Do 5dσ and 5gσ cross in FH⁹⁺?

An electron in ℝ³ has H = −½Δ − 9/r_A − 1/r_B in atomic units, with A and B fixed R apart. In ξ = (r_A+r_B)/R and η = (r_B−r_A)/R, the level 5dσ has axial angular momentum m = 0, 2 nodes in ξ and 2 nodes in η, and 5gσ has m = 0, no node in ξ and 4 nodes in η (the names are those of the united atom). Are their energies E(R) ever equal?

Bounds are rounded outwards (lower ones down, upper ones up). The column "apart by at least" and the percentage come from the printed bounds.

5dσ starts from charge 10's 5d as −2 − (24/175)R². 3sσ, 4pσ and 5dσ never cross, so at large R they end at −9/2 (n = 3 on A), −81/32 (n = 4 on A) and −81/50 (n = 5 on A), 5dσ with parabolic numbers n₁ = 2, n₂ = 2. There it is about −81/50 − 1/R.
5gσ starts from charge 10's 5g as −2 − 0.02078R². 1sσ, 2pσ, 3dσ, 4fσ and 5gσ never cross, so at large R they end at −81/2 (n = 1 on A), −81/8 (n = 2 on A), −9/2 (n = 3 on A), −81/32 (n = 4 on A) and −81/50 (n = 5 on A), 5gσ with parabolic numbers n₁ = 0, n₂ = 4. There it is about −81/50 − 1/R − 10/(3R²).
These series put 5dσ lower at small R and 5gσ lower at large R.

With E = −2p²/R², 2r_Ar_B(H−E) is the sum of X = −∂(ξ²−1)∂ + p²(ξ²−1) − 10Rξ on ξ > 1 and Y = −∂(1−η²)∂ + p²(1−η²) − 8Rη on |η| < 1. 5dσ pairs X's third eigenvalue α with Y's third β, and 5gσ the lowest with the fifth. As α + β grows with p and vanishes at the level, a level is above a trial energy exactly when its α + β > 0 there. On Laguerre and Legendre series, X and Y are diagonal plus a sum of squares. Dropping the squares beyond a cut gives exact floors under α and β, and zeroing the coefficients beyond it gives ceilings.
At R = 1 and p = 1.01, 5dσ has α ≤ −8.2 and β ≤ 8.0, so α + β ≤ −0.2; 5gσ has α ≥ −20.8 and β ≥ 20.9, so α + β ≥ 0.1. So 5dσ < −2(1.01/1)² < 5gσ.
At R = 1.5 and p = 1.515, 5dσ has α ≥ −9.42 and β ≥ 9.57, so α + β ≥ 0.15; 5gσ has α ≤ −22.2 and β ≤ 22.1, so α + β ≤ −0.1. So 5gσ < −2(1.515/1.5)² < 5dσ.
Hence they cross between 1 and 1.5. At 1.5, cuts at N Laguerre and L Legendre terms give:
N | L | 5gσ | 5dσ | apart by at least | time
4 | 6 | [−2.24, −2.00] | [−2.05, −1.99] | overlap | 6 ms
4 | 8 | [−2.060, −2.054] | [−2.025, −1.997] | 0.029 | 6 ms
5 | 8 | [−2.0590, −2.0559] | [−2.0215, −2.0214] | 0.0344 | 5 ms

Bisecting [1, 1.5], with cuts that enclose each level to 1/30 of their difference before rounding:
R | 5dσ | 5gσ | lower | N, L (each the larger of the two levels')
1.2 | [−2.063, −2.061] | [−2.035, −2.033] | 5dσ | 5, 8
1.4 | [−2.036, −2.035] | [−2.048, −2.047] | 5gσ | 5, 9
1.3 | [−2.0490, −2.0488] | [−2.0401, −2.0400] | 5dσ | 5, 9
1.35 | [−2.0421, −2.0420] | [−2.0438, −2.0436] | 5gσ | 5, 9
1.32 | [−2.0462, −2.0461] | [−2.0416, −2.0414] | 5dσ | 5, 9
1.34 | [−2.04343, −2.04341] | [−2.04296, −2.04294] | 5dσ | 5, 10
1.345 | [−2.04274, −2.04273] | [−2.04333, −2.04332] | 5gσ | 5, 10
1.342 | [−2.043149, −2.043148] | [−2.043100, −2.043098] | 5dσ | 6, 10
A crossing lies in [1.342, 1.345], a range of 0.22%. The product RE falls as R grows, by the virial theorem, so the energy there is between 1.345×(−2.0428)/1.342 ≥ −2.0474 and 1.342×(−2.0431)/1.345 ≤ −2.0385, using long cuts for 5dσ's floor at 1.345 and its ceiling at 1.342.

There, uncertified, 5dσ has kinetic energy 1.86, ⟨ξ⟩ = 2.44 and ⟨η⟩ = −0.20 in its eigenfunctions of X and Y, and 5gσ has 2.14, 3.24 and −0.14, so the slopes differ by 0.28/1.34 ≈ 0.21. Both have m = 0, yet the non-crossing rule fails, because α is a further conserved quantity: about −9.08 for 5dσ and −21.7 for 5gσ.

Since RE falls, on a stretch [x, y] the difference 5dσ − 5gσ is at least (y × 5dσ's floor at y − x × 5gσ's ceiling at x)/y:
on [2.64, 3], (2.64×2.25 − 3×1.89)/3 ≥ 0.0900;
on [2.39, 2.64], (2.39×2.19 − 2.64×1.91)/2.64 ≥ 0.0726;
on [2.21, 2.39], (2.21×2.15 − 2.39×1.93)/2.39 ≥ 0.0580;
on [2.07, 2.21], (2.07×2.13 − 2.21×1.95)/2.21 ≥ 0.0450;
on [1.96, 2.07], (1.96×2.11 − 2.07×1.96)/2.07 ≥ 0.0378;
on [1.865, 1.96], (1.865×2.09 − 1.96×1.97)/1.96 ≥ 0.0186;
on [1.788, 1.865], (1.788×2.08 − 1.865×1.98)/1.865 ≥ 0.0141;
on [1.5, 1.511], (1.5×2.056 − 1.511×2.02)/1.511 ≥ 0.0210.
With 7 more such stretches, not shown, that excludes a crossing from 1.5 to 3.